Sums of squares for a spin-½ chain of period two with XIZ, ZX and X terms

Each cell n ∈ ℤ has two spins ½, with Pauli matrices (Xₙ, Yₙ, Zₙ) and (X′ₙ, Y′ₙ, Z′ₙ), and

H = Σₙ [−X′ₙZ′ₙ₊₁ + Z′ₙXₙ₊₁ − 1.5 X′ₙ].

Bound the ground-state energy per cell, e, by writing H as a constant plus squares.

Bounds are rounded outwards (lower ones down, upper ones up), but values after ≈ are rounded to the nearest. Gaps come from the printed numbers.

Term by term, e ≥ −3.5. Anticommuting terms do better, with a term shared among its translates where that helps: (Z′₁X₂ − 1.5X′₁)² = 3.25 and (−0.5X′₁Z′₂ − 0.5X′₂Z′₃)² = 0.5, so e ≥ −√3.25 − √0.5 ≥ −2.510.

A square A†A has a nonnegative mean, and a Pauli string's lies in [−1, 1]. Write ≃ for equality once summed over translates.
A = 6 + 4Z′₁X₂ − 3X′₁X′₂ − 4X′₁Z′₂ has A†A = 77 + 48Z′₁X₂ − 36X′₁X′₂ − 48X′₁Z′₂.
B = 1 − X′₁ − X′₂ + X′₁X′₂ has B†B = 4 − 4X′₁ − 4X′₂ + 4X′₁X′₂ ≃ 4 − 8X′₁ + 4X′₁X′₂.
The summand of H is then ≃ (1/48) A†A + (3/16) B†B − 113/48, so e ≥ −113/48 ≈ −2.3542.

Matrix-product states of bond dimension χ give e ≤ −2.310863 (χ = 2) and −2.310866 (χ = 4 to 32). From its unrounded means, the best has ⟨A†A⟩ = 1.34 and ⟨B†B⟩ = 0.082. With their weights these contribute 0.0279 + 0.0154 = 0.0433, which up to rounding is its excess over −113/48. The best product state found has −2.284338, which puts the correlation energy at about 0.026528. Gaps to −2.310866 below are fractions of that.

A semidefinite program finds the best squares built from all strings, of limited length, in a window of sites (ordered 1, 1′, 2, …), with leftover terms of H bounded by their size:

most factors | most sites spanned | window | strings | e ≥ | gap | time
1 | 1 | 4 | 13 | −2.454 | 540% | 0.02 s
1 | 1 | 12 | 37 | −2.443 | 498% | 0.03 s
2 | 2 | 4 | 40 | −2.351 | 151% | 0.04 s
2 | 2 | 10 | 112 | −2.3188 | 30% | 0.09 s
2 | 3 | 6 | 100 | −2.3137 | 11% | 0.06 s
3 | 3 | 4 | 112 | −2.351 | 151% | 0.05 s
3 | 3 | 6 | 208 | −2.3137 | 11% | 0.2 s
2 | 3 | 10 | 184 | −2.310914 | 0.18% | 0.4 s
3 | 3 | 8 | 304 | −2.31121 | 1.3% | 0.6 s
3 | 3 | 12 | 496 | −2.310875 | 0.034% | 4 s
3 | 4 | 6 | 397 | −2.3137 | 11% | 0.9 s
4 | 4 | 6 | 640 | −2.3137 | 11% | 2 s

So −2.310875 ≤ e ≤ −2.310866. The lower bound comes from the row (3, 3, 12), by a separate certificate that is not printed.

uncertified mean | best row's optimum | trial state
X′ₙZ′ₙ₊₁ | 0.540 | 0.540
Z′ₙXₙ₊₁ | −0.634 | −0.634
X′ₙ | 0.758 | 0.758
X′ₙX′ₙ₊₁ | 0.537 | 0.537